Casimir bounds for a Heisenberg magnet on the complete bipartite graph of 3 + 4 sites

Site i has spin sᵢ and spin vector Sᵢ (ħ = 1). Enclose the lowest eigenvalue E₀ of
  (a) H = S₁·S₄ + S₁·S₅ + S₁·S₆ + S₁·S₇ + S₂·S₄ + S₂·S₅ + S₂·S₆ + S₂·S₇ + S₃·S₄ + S₃·S₅ + S₃·S₆ + S₃·S₇, with spin 1 on sites 1, 2 and 3; 1/2 on sites 4, 5, 6 and 7
  (b) H = S₁·S₄ + S₁·S₅ + S₁·S₆ + S₁·S₇ + S₂·S₄ + S₂·S₅ + S₂·S₆ + S₂·S₇ + S₃·S₄ + S₃·S₅ + 2S₃·S₆ + S₃·S₇, with all spins 1/2
  (c) H = S₁·S₄ + S₁·S₅ + S₁·S₆ + S₁·S₇ + S₂·S₄ + S₂·S₅ + S₂·S₆ + S₂·S₇ + S₃·S₄ + S₃·S₅ + S₃·S₆ + S₃·S₇, with spin 1/2 on sites 1, 2 and 3; 1 on sites 4, 5, 6 and 7

(a) Giving each term its own lowest eigenvalue, E₀ ≥ −12. Larger blocks can do better, and the addition of angular momenta solves some of them.

If the spins of two groups of sites add up to p ≥ q, the scalar product of their spin vectors is at least −q(p + 1). Allowing stars (a site with some of its neighbours), write H as the sum of the left sides in
  S₄·(S₁ + S₂ + S₃) ≥ −(1/2)·4 = −2
  S₅·(S₁ + S₂ + S₃) ≥ −2
  S₆·(S₁ + S₂ + S₃) ≥ −2
  S₇·(S₁ + S₂ + S₃) ≥ −2
So E₀ ≥ −8.

For an upper bound, take the state with
  S₁ + S₂ + S₃ (spin 3) and S₄ + S₅ + S₆ + S₇ (spin 2) coupled to spin 1 up, with scalar product −8 and ⟨S₁ᶻ⟩ = ⟨S₂ᶻ⟩ = ⟨S₃ᶻ⟩ = 2/3, ⟨S₄ᶻ⟩ = ⟨S₅ᶻ⟩ = ⟨S₆ᶻ⟩ = ⟨S₇ᶻ⟩ = −1/4
In a group of sites at its largest spin p, Sᵢ acts as sᵢ/p times the group's spin, and an inner bond gives sᵢsⱼ. The moments follow from a rule: if spins p and q are coupled to total spin S with Sᶻ = S, the first has the mean z component [S(S+1) + p(p+1) − q(q+1)]/(2S + 2). This gives ⟨H⟩ = −2/3 − 2/3 − 2/3 − 2/3 − 2/3 − 2/3 − 2/3 − 2/3 − 2/3 − 2/3 − 2/3 − 2/3 = −8. The bounds meet, so E₀ = −8.

(b) Term by term, E₀ ≥ −39/4.

Allowing stars, write H as the sum of the left sides in
  S₃·S₆ ≥ −(1/2)·(3/2) = −3/4
  S₁·(S₄ + S₅ + S₆ + S₇) ≥ −(1/2)·3 = −3/2
  S₂·(S₄ + S₅ + S₆ + S₇) ≥ −3/2
  S₃·(S₄ + S₅ + S₆ + S₇) ≥ −3/2
The shared terms add up: 1 + 1 = 2 for S₃·S₆. So E₀ ≥ −21/4 = −5.25. Allowing bipartite blocks (two groups with every bond between them) gains nothing.

For an upper bound, take the state with
  S₄ + S₅ + S₆ + S₇ (spin 2) and S₁ + S₂ + S₃ (spin 3/2) coupled to spin 1/2 up, with scalar product −9/2 and ⟨S₁ᶻ⟩ = ⟨S₂ᶻ⟩ = ⟨S₃ᶻ⟩ = −1/6, ⟨S₄ᶻ⟩ = ⟨S₅ᶻ⟩ = ⟨S₆ᶻ⟩ = ⟨S₇ᶻ⟩ = 1/4
This gives ⟨H⟩ = −3/8 − 3/8 − 3/8 − 3/8 − 3/8 − 3/8 − 3/8 − 3/8 − 3/8 − 3/8 + 2·(−3/8) − 3/8 = −39/8 = −4.875.

Hence −5.25 ≤ E₀ ≤ −4.875, a gap of 7.7% of the trial energy's depth below the spectrum's mean (at 0). Numerically (uncertified) E₀ ≈ −4.9406, so the lower bound has 83% of the slack.

(c) Term by term, E₀ ≥ −12.

Allowing stars, write H as the sum of the left sides in
  S₁·(S₄ + S₅ + S₆ + S₇) ≥ −(1/2)·5 = −5/2
  S₂·(S₄ + S₅ + S₆ + S₇) ≥ −5/2
  S₃·(S₄ + S₅ + S₆ + S₇) ≥ −5/2
So E₀ ≥ −15/2 = −7.5.

For an upper bound, take the state with
  S₁ + S₂ + S₃ (spin 3/2) and S₄ + S₅ + S₆ + S₇ (spin 4) coupled to spin 5/2 up, with scalar product −15/2 and ⟨S₁ᶻ⟩ = ⟨S₂ᶻ⟩ = ⟨S₃ᶻ⟩ = −5/14, ⟨S₄ᶻ⟩ = ⟨S₅ᶻ⟩ = ⟨S₆ᶻ⟩ = ⟨S₇ᶻ⟩ = 25/28
This gives ⟨H⟩ = −5/8 − 5/8 − 5/8 − 5/8 − 5/8 − 5/8 − 5/8 − 5/8 − 5/8 − 5/8 − 5/8 − 5/8 = −15/2 = −7.5. The bounds meet, so E₀ = −15/2 = −7.5.